The anatomy of a DQG certificate for VO₂, (11e, 11o)

The model geometry is C2v, with these bond lengths in Å: each V–O 1.60. Angle: O1–V–O2 108°. H is the Coulomb Hamiltonian of 11 electrons in the 11 natural orbitals of a ²A₁ CASSCF/cc-pVDZ solution, with 14 inner orbitals (7 a₁, 2 b₁, 5 b₂) kept full. This finite model is defined by its integrals in double precision, and its lower bounds say nothing about the continuum.

Orbitals (C2v labels; main atomic weights):
1 (a₁): π(V–O); O 2p 75%, V 3d 23%
2 (a₁): mixed; O 2p 84%, V 3d 14%
3 (b₂): σ(V–O); O 2p 62%, V 3d 37%
4 (b₁): π(V–O); O 2p 78%, V 3d 20%
5 (a₂): π(V–O); O 2p 67%, V 3d 33%
6 (a₁): on V; V 3d 74%, V 4s 15%
7 (a₂): π*(V–O); V 3d 67%, O 2p 32%
8 (b₂): σ*(V–O); V 3d 56%, O 2p 36%
9 (b₁): π*(V–O); V 3d 66%, O 2p 20%, non-valence 14%
10 (a₁): π*(V–O); V 3d 55%, O 2p 18%, non-valence 15%
11 (a₁): σ*(V–O); V 4s 31%, V 3d 26%, non-valence 29%

The determinant Φ with occupations |22222100000⟩ and unpaired spins up lies at −1092.5007 hartree. E is H's lowest doublet eigenvalue, in millihartree (mEh) from there, and −E will be called the correlation energy. Which spin and symmetry blocks of the D, Q and G conditions carry the lower bound, and which squares hold its slack?

Energy bounds are rounded outwards (lower ones down, upper ones up). The gaps and percentages that follow come from the printed numbers, except the channels' shares in Φ and Ψ, which are rounded to add up to 100%.

⟨H⟩ is linear in the one- and two-electron density matrices (the moments), so its minimum under conditions that every state obeys is a lower bound, here certified in interval arithmetic. The minimizing moments are called the optimum. With annihilators a, occupations n = a†a and their total N, ⟨B†B⟩ ≥ 0 for any linear combination B of monomials aa (D), a†a† (Q) or a†a (G). The moments are averaged over the doublet (Φ's and Ψ's below, too), and obey the sum rules ⟨S²⟩ = 3/4 and ⟨X(N − 11)⟩ = 0 for X = 1 or a†a. So the 11 electrons form 35/2 singlet and 75/2 triplet pairs, as do the 11 holes. The singlet operators are P(p,q) = (a_p↑a_q↓ + a_q↑a_p↓)/√2, P(p,p) = a_p↑a_p↓ and C(p,q) = (a†_p↑a_q↑ + a†_p↓a_q↓)/√2, and the triplets are represented by R(p,q) = a_p↑a_q↑ and M(p,q) = a†_p↑a_q↓. Each condition thus splits into a singlet and a triplet channel, which are matrices with a row for each operator.

Full CI (26,256 ²A₁ functions) gives a state Ψ with the leading weights |22222100000⟩ 0.828, |22211110100⟩ 0.018, |22121111000⟩ 0.010, |21212111000⟩ 0.0097, |22220120000⟩ 0.0086, |22112101100⟩ 0.0075 and occupations 1.963, 1.932, 1.926, 1.913, 1.906, 1.008, 0.104, 0.095, 0.077, 0.042, 0.035. Ψ proves E ≤ −270.7 and is numerically exact, so a lower bound's gap to that is its own slack. DQG gives E ≥ −309.1 in 1.1 s, a gap of 38.4 mEh, or 14% of the correlation energy.

The multipliers found write H − L = Σ w B†B, with L the bound and w ≥ 0 in mEh, up to the sum rules and the spin average. So in Φ the squares add up to −L = 309.1 mEh. These are the largest, with the leading terms of each normalized B (all such details are uncertified).
block | terms of B that annihilate Φ | its other terms | w | ⟨B†B⟩ in Φ | product
G singlet A₁ | 0.43 C(3,8) + 0.36 C(5,7) − 0.32 C(4,9) + … | −0.28 C(6,6) + 0.17 C(7,5) + 0.17 C(8,3) − 0.15 C(9,4) − 0.10 C(6,2) + … | 1561 | 0.12 | 187
G singlet B₂ | 0.37 C(2,8) + 0.31 C(4,7) + 0.31 C(3,2) + … | 0.11 C(7,4) + 0.11 C(8,2) − 0.10 C(9,5) + 0.05 C(10,3) + 0.05 C(11,3) + … | 1503 | 0.041 | 61.6
G triplet A₁ | 0.35 M(3,8) + 0.32 M(1,11) + 0.32 M(8,8) + … | 0.09 M(6,6) − 0.08 M(7,5) + 0.07 M(9,4) − 0.07 M(8,3) − 0.04 M(10,2) + … | 419 | 0.026 | 10.9
That is 84% of the sum.

In Ψ they add up to the gap, and the bound would be exact if every B annihilated Ψ. These are the largest there.
block | terms of B that annihilate Φ | its other terms | w | ⟨B†B⟩ in Ψ | product
G singlet A₁ | 0.43 C(3,8) + 0.36 C(5,7) − 0.32 C(4,9) + … | −0.28 C(6,6) + 0.17 C(7,5) + 0.17 C(8,3) − 0.15 C(9,4) − 0.10 C(6,2) + … | 1561 | 0.0035 | 5.46
G singlet B₂ | 0.37 C(2,8) + 0.31 C(4,7) + 0.31 C(3,2) + … | 0.11 C(7,4) + 0.11 C(8,2) − 0.10 C(9,5) + 0.05 C(10,3) + 0.05 C(11,3) + … | 1503 | 0.0028 | 4.21
G triplet A₁ | 0.35 M(3,8) + 0.32 M(1,11) + 0.32 M(8,8) + … | 0.09 M(6,6) − 0.08 M(7,5) + 0.07 M(9,4) − 0.07 M(8,3) − 0.04 M(10,2) + … | 419 | 0.0035 | 1.47
G singlet B₂ | 0.44 C(3,11) + 0.41 C(2,8) + 0.38 C(6,8) + … | 0.09 C(7,4) − 0.08 C(9,5) + 0.08 C(8,2) − 0.06 C(6,3) + 0.04 C(10,3) + … | 216 | 0.0068 | 1.47
That is 33% of the sum.

Each channel's share of those two sums, over all its squares before rounding, and the bound without it:
channel | rows | in Φ | in Ψ | E ≥ without it | factor on the gap
D singlet | 66 | 4% | 11% | −324.4 | ×1.40
D triplet | 55 | < 1% | 3% | −309.8 | ×1.02
Q singlet | 66 | 4% | 5% | −314.3 | ×1.14
Q triplet | 55 | < 1% | 2% | −310.6 | ×1.04
G singlet | 121 | 84% | 64% | −2691 | ×63.0
G triplet | 121 | 8% | 15% | −329.2 | ×1.52

Without the G singlet, the optimum violates G, for example on orbitals 3 [σ(V–O)], 4, 5 [π(V–O)], 7 [π*(V–O)], 8 [σ*(V–O)] and 9 [π*(V–O)]. Take B₁ = a†₇↑a₅↑, B₂ = a†₃↑a₈↑ and B₃ = a†₄↓a₉↓.
rounded mean of | Ψ | optimum
B₁†B₁ = n₅↑(1−n₇↑) = n₅↑ − n₅↑n₇↑ | 0.933 | 0.305
B₂†B₂ = (1−n₃↑)n₈↑ = n₈↑ − n₃↑n₈↑ | 0.028 | 0.288
B₃†B₃ = (1−n₄↓)n₉↓ = n₉↓ − n₄↓n₉↓ | 0.023 | 0.141
B₁†B₂ = a†₅↑a₇↑a†₃↑a₈↑ = −a†₃↑a†₅↑a₈↑a₇↑ | −0.043 | −0.306
B₁†B₃ = a†₅↑a₇↑a†₄↓a₉↓ = −a†₄↓a†₅↑a₉↓a₇↑ | 0.070 | 0.241
B₂†B₃ = a†₈↑a₃↑a†₄↓a₉↓ = −a†₄↓a†₈↑a₉↓a₃↑ | −0.014 | 0.120
For B = B₁ + B₂ − B₃, the last column gives ⟨B†B⟩ = 0.305 + 0.288 + 0.141 − 2×0.306 − 2×0.241 − 2×0.120 = −0.600, against 0.786 in Ψ.

Without the G triplet, the optimum violates G, for example on orbitals 4, 5 [π(V–O)] and 7, 9 [π*(V–O)]. Take B₁ = a†₅↑a₄↓, B₂ = a†₄↑a₅↓ and B₃ = a†₇↑a₉↓.
rounded mean of | Ψ | optimum
B₁†B₁ = n₄↓(1−n₅↑) = n₄↓ − n₄↓n₅↑ | 0.034 | 0.021
B₂†B₂ = (1−n₄↑)n₅↓ = n₅↓ − n₄↑n₅↓ | 0.031 | 0.018
B₃†B₃ = (1−n₇↑)n₉↓ = n₉↓ − n₇↑n₉↓ | 0.026 | 0.015
B₁†B₂ = a†₄↓a₅↑a†₄↑a₅↓ = −a†₄↑a†₄↓a₅↓a₅↑ | −0.011 | −0.022
B₁†B₃ = a†₄↓a₅↑a†₇↑a₉↓ = a†₄↓a†₇↑a₉↓a₅↑ | 0.011 | 0.020
B₂†B₃ = a†₅↓a₄↑a†₇↑a₉↓ = a†₅↓a†₇↑a₉↓a₄↑ | 0.006 | 0.014
For B = B₁ + B₂ − B₃, the last column gives ⟨B†B⟩ = 0.021 + 0.018 + 0.015 − 2×0.022 − 2×0.020 − 2×0.014 = −0.058, against 0.035 in Ψ.

Without the D singlet, the optimum violates D, for example on orbitals 6 [on V] and 10 [π*(V–O)]. Take B₁ = a₆↓a₆↑ and B₂ = a₁₀↓a₁₀↑.
rounded mean of | Ψ | optimum
B₁†B₁ = n₆↑n₆↓ | 0.011 | 0.019
B₂†B₂ = n₁₀↑n₁₀↓ | 0.004 | 0.010
B₁†B₂ = a†₆↑a†₆↓a₁₀↓a₁₀↑ | 0.000 | −0.104
In the last column the cross term's size exceeds the Cauchy–Schwarz limit √(0.019×0.010) = 0.014. For B = B₁ + B₂, ⟨B†B⟩ = 0.019 + 0.010 − 2×0.104 = −0.179, against 0.015 in Ψ.

Without the Q singlet, the optimum violates Q, for example on orbitals 4 [π(V–O)] and 6 [on V]. Take B₁ = a†₆↑a†₆↓ and B₂ = a†₄↑a†₄↓.
rounded mean of | Ψ | optimum
B₁†B₁ = (1−n₆↑)(1−n₆↓) = 1 − n₆↑ − n₆↓ + n₆↑n₆↓ | 0.004 | 0.012
B₂†B₂ = (1−n₄↑)(1−n₄↓) = 1 − n₄↑ − n₄↓ + n₄↑n₄↓ | 0.013 | 0.007
B₁†B₂ = a₆↓a₆↑a†₄↑a†₄↓ = a†₄↑a†₄↓a₆↓a₆↑ | 0.000 | −0.036
In the last column the cross term's size exceeds the Cauchy–Schwarz limit √(0.012×0.007) = 0.009. For B = B₁ + B₂, ⟨B†B⟩ = 0.012 + 0.007 − 2×0.036 = −0.053, against 0.017 in Ψ.

Without the Q triplet, the optimum violates Q, for example on orbitals 2 [mixed], 3 [σ(V–O)], 4, 5 [π(V–O)], 7 [π*(V–O)] and 8 [σ*(V–O)]. Take B₁ = a†₇↑a†₈↑, B₂ = a†₃↑a†₅↑ and B₃ = a†₂↑a†₄↑.
rounded mean of | Ψ | optimum
B₁†B₁ = (1−n₇↑)(1−n₈↑) = 1 − n₇↑ − n₈↑ + n₇↑n₈↑ | 0.9083 | 0.8941
B₂†B₂ = (1−n₃↑)(1−n₅↑) = 1 − n₃↑ − n₅↑ + n₃↑n₅↑ | 0.0051 | 0.0072
B₃†B₃ = (1−n₂↑)(1−n₄↑) = 1 − n₂↑ − n₄↑ + n₂↑n₄↑ | 0.0053 | 0.0051
B₁†B₂ = a₈↑a₇↑a†₃↑a†₅↑ = a†₃↑a†₅↑a₈↑a₇↑ | 0.0429 | 0.0514
B₁†B₃ = a₈↑a₇↑a†₂↑a†₄↑ = a†₂↑a†₄↑a₈↑a₇↑ | 0.0451 | 0.0673
B₂†B₃ = a₅↑a₃↑a†₂↑a†₄↑ = a†₂↑a†₄↑a₅↑a₃↑ | 0.0034 | −0.0027
For B = B₁ − 4B₂ − 6B₃, the last column gives ⟨B†B⟩ = 0.8941 + 16×0.0072 + 36×0.0051 − 8×0.0514 − 12×0.0673 − 48×0.0027 = −0.1555, against 0.4595 in Ψ.

Dropping a single symmetry block of G gives these lower bounds, and factors on the gap.
symmetry | rows | singlet | triplet
A₁ | 37 | −2585 (×60.3) | −324.2 (×1.39)
A₂ | 28 | −320.6 (×1.30) | −309.6 (×1.01)
B₁ | 28 | −321.2 (×1.32) | −309.5 (×1.01)
B₂ | 28 | −801 (×13.8) | −317.8 (×1.23)